Li²⁺ in a spherical cavity: hypervirial bounds

In atomic units, H = −½∇² − 3/r acts in the 3D continuum region r < 3, with ψ = 0 at r = 3. Use moments of the density to locate E, the second level with ℓ = 1, and its force on the wall at r = R = 3, meaning −∂E/∂R at fixed potential. Levels are counted within that sector.

Bounds, including intermediate ones, are rounded outwards (lower ones down, upper ones up). Gaps come from the printed numbers.

With r = 3x and e = 18E, u = r × (radial function) obeys −u″ + Qu = eu, where Q = 2/x² − 18/x. Let ∫u² dx = 1 and w = u′(1)². For g(0) = 0, the commutator with g∂ + ∂g gives ⟨Dg⟩ = g(1)w, where Dg = ½g‴ + 2(e − Q)g′ − Q′g. So
  g = x: w = 2e + 18⟨1/x⟩
  g = x²: w = 4e⟨x⟩ − 4⟨1/x⟩ + 54
  g = x³: w = 6e⟨x²⟩ − 5 + 90⟨x⟩
  g = x⁴: w = 8e⟨x³⟩ + 126⟨x²⟩
  g = x⁵: w = 10e⟨x⁴⟩ + 14⟨x²⟩ + 162⟨x³⟩
  g = x⁶: w = 12e⟨x⁵⟩ + 40⟨x³⟩ + 198⟨x⁴⟩
  g = x⁷: w = 14e⟨x⁶⟩ + 81⟨x⁴⟩ + 234⟨x⁵⟩
  g = x⁸: w = 16e⟨x⁷⟩ + 140⟨x⁵⟩ + 270⟨x⁶⟩
If Dg > 0 inside and g(1) ≤ 0, the two sides have opposite signs, so no level has that e. Dg is linear in e, so checking two energies excludes all between. The windows below are placed knowing the levels, from local-energy bounds.

g = x − 12x² + 217x⁴ − 654x⁵ + 825x⁶ − 492x⁷ + 115x⁸ has g(1) = 0 and
  x·Dg = e(2x − 48x² + 1736x⁴ − 6540x⁵ + 9900x⁶ − 6888x⁷ + 1840x⁸) + 66 − 648x + 18186x³ − 72948x⁴ + 123498x⁵ − 99028x⁶ + 31050x⁷.
At e = −8 that is 66 − 664x + 384x² + 18186x³ − 86836x⁴ + 175818x⁵ − 178228x⁶ + 86154x⁷ − 14720x⁸, which stays above 0.16 on 0 < x < 1, coming closest near x = 0.56.
At e = −6 that is 66 − 660x + 288x² + 18186x³ − 83364x⁴ + 162738x⁵ − 158428x⁶ + 72378x⁷ − 11040x⁸, which stays above 0.45 on 0 < x < 1, coming closest near x = 0.20.
This excludes −8 ≤ e ≤ −6.

g = x + 4x² − 171x³ + 907x⁴ − 2030x⁵ + 2276x⁶ − 1268x⁷ + 281x⁸ has g(1) = 0 and
  x·Dg = e(2x + 16x² − 1026x³ + 7256x⁴ − 20300x⁵ + 27312x⁶ − 17752x⁷ + 4496x⁸) + 2 + 1071x − 15390x² + 85862x³ − 237820x⁴ + 347940x⁵ − 257372x⁶ + 75870x⁷.
At e = 0 that is 2 + 1071x − 15390x² + 85862x³ − 237820x⁴ + 347940x⁵ − 257372x⁶ + 75870x⁷, which stays above 0.45 on 0 < x < 1, coming closest near x = 0.58.
At e = 2 that is 2 + 1075x − 15358x² + 83810x³ − 223308x⁴ + 307340x⁵ − 202748x⁶ + 40366x⁷ + 8992x⁸, which stays above 0.56 on 0 < x < 1, coming closest near x = 0.62.
This excludes 0 ≤ e ≤ 2.

Local-energy bounds show that the second level is the only one between e = 2 and 42, with the next Δ ≈ 53.9 higher. For each degree of g, linear programs extend chains of excluded windows inwards from those two values until the steps become small, each aimed part of the way to the known level and checked exactly. On what is left, any g with g(1) = 1 puts w between the extremes of Dg.
degree | new windows | e ≥ | e ≤ | gap/Δ | w ≥ | w ≤ | seconds
4 | 0 | 2 | 42 | 0.74 | – | – | 0.05
6 | 0 | 2 | 42 | 0.74 | – | – | 0.07
8 | 3 | 4 | 42 | 0.71 | – | – | 0.1
10 | 8 | 13 | 42 | 0.54 | – | – | 0.3
12 | 26 | 14.70 | 15.38 | 0.013 | 75.7 | 77.2 | 1
14 | 16 | 14.975 | 15.068 | 0.0017 | 76.34 | 76.54 | 0.9
16 | 12 | 14.987 | 15.026 | 7.2e-4 | 76.366 | 76.448 | 0.9
The best of these give 0.8326 ≤ E ≤ 0.8348, and the force w/(2R³) = w/54 lies between 1.4141 and 1.4158.

The eigenfunction has e ≈ 15.00, ⟨1/x⟩ ≈ 2.577, ⟨x⟩ ≈ 0.5450 and ⟨x²⟩ ≈ 0.3593 (uncertified), so the first relation reads w ≈ 30.00 + 46.39 ≈ 76.4.